Casimir bounds for a Heisenberg magnet on the infinite square lattice

Site i has spin sᵢ and spin vector Sᵢ (ħ = 1), for which its name also stands. Letters name the sites of a cell, subscripts give the cell's coordinates, and H is the sum of h over all translations. Enclose the ground-state energy per cell, e₀, for
  (a) h = a₀₀·a₁₀ + 2a₀₀·a₀₁, with all spins 3/2
  (b) h = a₀₀·a₁₀ + a₀₀·a₀₁, with all spins 5/2
  (c) h = 4a₀₀·a₁₀ + a₀₀·a₀₁, with all spins 5/2

(a) Giving each term its own lowest eigenvalue, e₀ ≥ −45/4. Larger blocks can do better, and the addition of angular momenta solves some of them. Translates of a term count as the same term.

If the spins of two groups of sites add up to p ≥ q, the scalar product of their spin vectors is at least −q(p + 1). Allowing stars (a site with some of its neighbours), write h as the sum of the left sides in
  (1/2)a₀₁·(a₀₀ + a₀₂) ≥ −(1/2)·(3/2)·4 = −3
  (1/2)a₁₁·(a₁₀ + a₀₁ + a₂₁ + a₁₂) ≥ −(1/2)·(3/2)·7 = −21/4
The shared terms add up: (1/2)·2 + (1/2)·2 = 2 for a₀₀·a₀₁; (1/2)·2 = 1 for a₀₀·a₁₀. So e₀ ≥ −33/4 = −8.25. Allowing bipartite blocks (two groups with every bond between them) gains nothing.

For an upper bound, take the state, repeated under the translations (x, y) with x + y even, with
  a₀₀ᶻ = −3/2, a₁₀ᶻ = 3/2
A bond between separate factors of the state gives ⟨Sᵢᶻ⟩⟨Sⱼᶻ⟩. Two cells give e₀ ≤ [(−3/2)·(3/2) + 2·(−3/2)·(3/2) + (3/2)·(−3/2) + 2·(3/2)·(−3/2)]/2 = −27/4 = −6.75.

Hence −8.25 ≤ e₀ ≤ −6.75, a gap of 22% of the trial energy's depth below the spectrum's mean (at 0).

(b) Term by term, e₀ ≥ −35/2.

Allowing stars, write h as the sum of the left sides in
  (1/2)a₁₁·(a₁₀ + a₀₁ + a₂₁ + a₁₂) ≥ −(1/2)·(5/2)·11 = −55/4
Here (1/2)·2 = 1 for a₀₀·a₀₁, a₀₀·a₁₀. So e₀ ≥ −55/4 = −13.75. Allowing bipartite blocks gains nothing.

For an upper bound, take the state, repeated under the translations (x, y) with x + y even, with
  a₀₀ᶻ = 5/2, a₀₁ᶻ = −5/2
Two cells give e₀ ≤ [(5/2)·(−5/2) + (5/2)·(−5/2) + (−5/2)·(5/2) + (−5/2)·(5/2)]/2 = −25/2 = −12.5.

Hence −13.75 ≤ e₀ ≤ −12.5, a gap of 10% of the trial energy's depth below the spectrum's mean (at 0).

(c) Term by term, e₀ ≥ −175/4.

Allowing stars, write h as the sum of the left sides in
  (3/2)a₁₀·(a₀₀ + a₂₀) ≥ −(3/2)·(5/2)·6 = −45/2
  (1/2)a₁₁·(a₁₀ + a₀₁ + a₂₁ + a₁₂) ≥ −55/4
Here (3/2)·2 + (1/2)·2 = 4 for a₀₀·a₁₀; (1/2)·2 = 1 for a₀₀·a₀₁. So e₀ ≥ −145/4 = −36.25. Allowing bipartite blocks gains nothing.

For an upper bound, take the state, repeated under the translations (x, y) with x + y even, with
  a₀₀ᶻ = −5/2, a₁₀ᶻ = 5/2
Two cells give e₀ ≤ [4·(−5/2)·(5/2) + (−5/2)·(5/2) + 4·(5/2)·(−5/2) + (5/2)·(−5/2)]/2 = −125/4 = −31.25.

Hence −36.25 ≤ e₀ ≤ −31.25, a gap of 16% of the trial energy's depth below the spectrum's mean (at 0).